Stretching zero-point energy of ClSBr

Consider the 2 bonds of ClSBr, leaving out all other motion: 1 is S–Cl (2.040 Å, a = 1.6 Å⁻¹); 2 is S–Br (2.206 Å, a = 1.52 Å⁻¹). With Δrᵢ a bond's extension and aᵢ its Morse parameter, let xᵢ = aᵢΔrᵢ ∈ ℝ, pᵢ = −i∂/∂xᵢ and yᵢ = 1 − exp(−xᵢ). Wilson's kinetic matrix and B3LYP/def2-TZVPP force constants, rounded and without couplings under 0.4%, give symmetric matrices g and f. In cm⁻¹, H = p·gp + y·fy, with

p·gp = 2.58p₁² + 1.71p₂² − 0.65p₁p₂,
y·fy = 24500y₁² + 23000y₂² + 6800y₁y₂.

Bound its lowest eigenvalue E. All claims are about this model, not about experiment.

Bounds, including any figure marked "at least" or "at most", are rounded outwards (lower ones down, upper ones up); within lower bounds, ε and d·η/2 are rounded up, and the bonds' energies down, while the full N is shrunk slightly. The percentages below come from the printed numbers.

Uncoupled, each bond would be a Morse oscillator with energy √(gᵢᵢfᵢᵢ) − gᵢᵢ/4, in all 250.771 + 197.890 = 448.661. Since |2gᵢⱼpᵢpⱼ| ≤ ε(gᵢᵢpᵢ² + gⱼⱼpⱼ²) for ε = |gᵢⱼ|/√(gᵢᵢgⱼⱼ), and likewise for f, paying for the cross terms leaves the shares (0.845, 0.845) of the gᵢᵢ and (0.856, 0.856) of the fᵢᵢ. So E ≥ 213.27 + 168.3 = 381.57, and with one quantum in bond 2 the next level is at least 716.01.

Completing a square with any vector field F(x) gives p·gp ≥ div F − F·g⁻¹F. Take F = N(y − η) for a matrix N with diagonal d, so that div F = Σdᵢ(1 − yᵢ), and put η = f⁻¹d/2. What remains is a quadratic form, and

E ≥ tr N − d·η/2 whenever f − Nᵀg⁻¹N ⪰ 0.

For N = diag(247.3, 194.8) that matrix has the pivots 214, 4.74, and E ≥ 442.1 − 0.91. The choice N = √(gf) makes the matrix vanish. Its trace is half the sum of the harmonic frequencies 391.6, 497.9, which before their rounding is at least 444.7851. It has d = (249.24, 195.55) and η = (0.00459, 0.00357), whose unrounded values give d·η/2 ≤ 0.9214. A rounded version that passes the test exactly is N = [249.23, 2.92; −4.83, 195.54], which gives 443.848.

From above, take the product of exp(−bᵢ(1 − mᵢ)xᵢ + bᵢyᵢ), with b = (97.45, 116) and means ⟨y⟩ = m = (0.00463, 0.00363). Its energy is 223.95 (kinetic) + 223.90 (variances) + 0.94 (m·fm). Ritz's method multiplies it by polynomials in y. Each distance below is to the best opposite bound, 443.87246 or 443.87273, relative to the anharmonic correction 0.9214.

method | bound | distance | time
N diagonal | ≥ 441.19 | 291% | 10 ms
N full (4 entries) | ≥ 443.8637 | 0.98% | <1 ms
degree 0 (1 function) | ≤ 448.8 | 535% | 10 ms
degree 2 (6 functions) | ≤ 443.944 | 7.8% | 10 ms
degree 4 (15 functions) | ≤ 443.8741 | 0.18% | 10 ms
degree 6 (28 functions) | ≤ 443.87273 | 0.029% | 10 ms

Temple's inequality, with the variance 0.07004 at degree 6 and the next level's bound 716.01, gives E ≥ 443.87246. That beats the full N. So 443.87246 ≤ E ≤ 443.87273 for ClSBr, and the uncoupled value is too high by at least 4.7.

Relative to the diagonal, bonds 1 and 2 are coupled by −0.155 in g and 0.143 in f, and their y's have correlation −0.148 in the Ritz state. Ignoring it costs at most 2.7 from below (N diagonal) and at most 5.0 from above (a product).

Gaps and ratios use the printed bounds unless stated. Intermediate decimals and uncertified values are each rounded from full precision. The final lower bound is from Temple's inequality. The rounded N that is printed proves less.